Anticommutation bounds for the XYZ model on a 10-site fragment of the honeycomb lattice

With Pauli matrices X, Y, Z on 10 sites, H is the sum of
XᵢXⱼ + 3YᵢYⱼ − 4ZᵢZⱼ on i–j = 1–2, 1–4, 2–5, 3–4, 4–6, 5–7, 6–7, 6–9, 7–10, 8–9
Bound its lowest eigenvalue E₀.

Bounds, including those on the stars' eigenvalues, are rounded outwards (lower ones down, upper ones up). Percentages come from the printed bounds.

The 30 terms alone give E₀ ≥ −10×1 − 10×3 − 10×4 = −80. If strings P anticommute in pairs, (Σ cP)² = Σ c². Split H into such groups, and add up their minima:
  3Y₁Y₂ − 4Z₂Z₅ ≥ −5
  −4Z₁Z₂ + 3Y₂Y₅ ≥ −5
  X₁X₄ + 3Y₃Y₄ − 4Z₄Z₆ ≥ −√26
  3Y₁Y₄ − 4Z₃Z₄ + X₄X₆ ≥ −√26
  −4Z₁Z₄ + X₃X₄ + 3Y₄Y₆ ≥ −√26
  X₅X₇ + 3Y₆Y₇ − 4Z₇Z₁₀ ≥ −√26
  3Y₅Y₇ − 4Z₆Z₇ + X₇X₁₀ ≥ −√26
  −4Z₅Z₇ + X₆X₇ + 3Y₇Y₁₀ ≥ −√26
  3Y₆Y₉ − 4Z₈Z₉ ≥ −5
  −4Z₆Z₉ + 3Y₈Y₉ ≥ −5
  the 4 terms left, one by one, ≥ −4
So E₀ ≥ −4×1 − 4×5 − 6×√26 ≥ −54.595.

Halving some terms between two groups does better:
  X₁X₂ − 2Z₁Z₄ ≥ −√5
  3Y₁Y₂ − 4Z₂Z₅ ≥ −5
  −4Z₁Z₂ + 3Y₂Y₅ ≥ −5
  X₁X₄ + 3Y₃Y₄ − 4Z₄Z₆ ≥ −√26
  3Y₁Y₄ − 4Z₃Z₄ + X₄X₆ ≥ −√26
  −2Z₁Z₄ + X₃X₄ + 1.5Y₄Y₆ ≥ −√7.25
  X₂X₅ + 1.5Y₅Y₇ ≥ −√3.25
  1.5Y₄Y₆ − 2Z₆Z₇ + X₆X₉ ≥ −√7.25
  X₅X₇ + 3Y₆Y₇ − 4Z₇Z₁₀ ≥ −√26
  1.5Y₅Y₇ − 2Z₆Z₇ + X₇X₁₀ ≥ −√7.25
  −4Z₅Z₇ + X₆X₇ + 3Y₇Y₁₀ ≥ −√26
  3Y₆Y₉ − 4Z₈Z₉ ≥ −5
  −2Z₆Z₉ + X₈X₉ ≥ −√5
  −2Z₆Z₉ + 3Y₈Y₉ ≥ −√13
So E₀ ≥ −2×√5 − 3×5 − 4×√26 − 3×√7.25 − √3.25 − √13 ≥ −53.355.

Or split H into stars, each with half of each of one site's bonds. Their lowest eigenvalues are at least −4.553 for {1,2,5,9}, −3.001 for {3,8,10} and −6.646 for {4,6,7}, so E₀ ≥ −47.153.

From above, take a stabilizer state with Z₁Z₂ = Z₁Z₄ = Z₂Z₅ = Z₃Z₄ = Z₄Z₆ = Z₅Z₇ = Z₆Z₉ = Z₇Z₁₀ = Z₈Z₉ = +1. Then Z₆Z₇ = Z₁Z₂·Z₁Z₄·Z₂Z₅·Z₄Z₆·Z₅Z₇ = +1. The other 20 terms average 0, as each anticommutes with one of these (X₁X₂ with Z₁Z₄, Y₁Y₂ with Z₁Z₄, X₁X₄ with Z₁Z₂, Y₁Y₄ with Z₁Z₂, X₂X₅ with Z₁Z₂, Y₂Y₅ with Z₁Z₂, X₃X₄ with Z₁Z₄, Y₃Y₄ with Z₁Z₄, …). So E₀ ≤ −10×4 = −40.

Diagonalization certifies −42.59536 ≤ E₀ ≤ −42.59535. Relative to that upper bound, the groups are 25% off, the stars 11% and the stabilizer state 6.1%. A moment bound minimizes ⟨H⟩ requiring only ⟨O†O⟩ ≥ 0, for O in the span of 1 and:
  the 30 single Paulis (81 moments after symmetry): no gain over −80
  the 30 terms, knowing only which anticommute (Lovász): E₀ ≥ −52.471, 23% off
  the terms, with their true products (189 moments): E₀ ≥ −44.719, 5.0% off
  + all strings on a site or bond (426 moments, 0.1 s): E₀ ≥ −43.215, 1.5% off
  + products of touching terms (1638 moments, 2 s): E₀ ≥ −42.644, 0.11% off

Uncertified means of each type of term:
term | Lovász | last relaxation | a ground state
XX | −0.399 | 0.241 | 0.238
YY | −0.594 | −0.300 | −0.292
ZZ | 0.766 | 0.902 | 0.906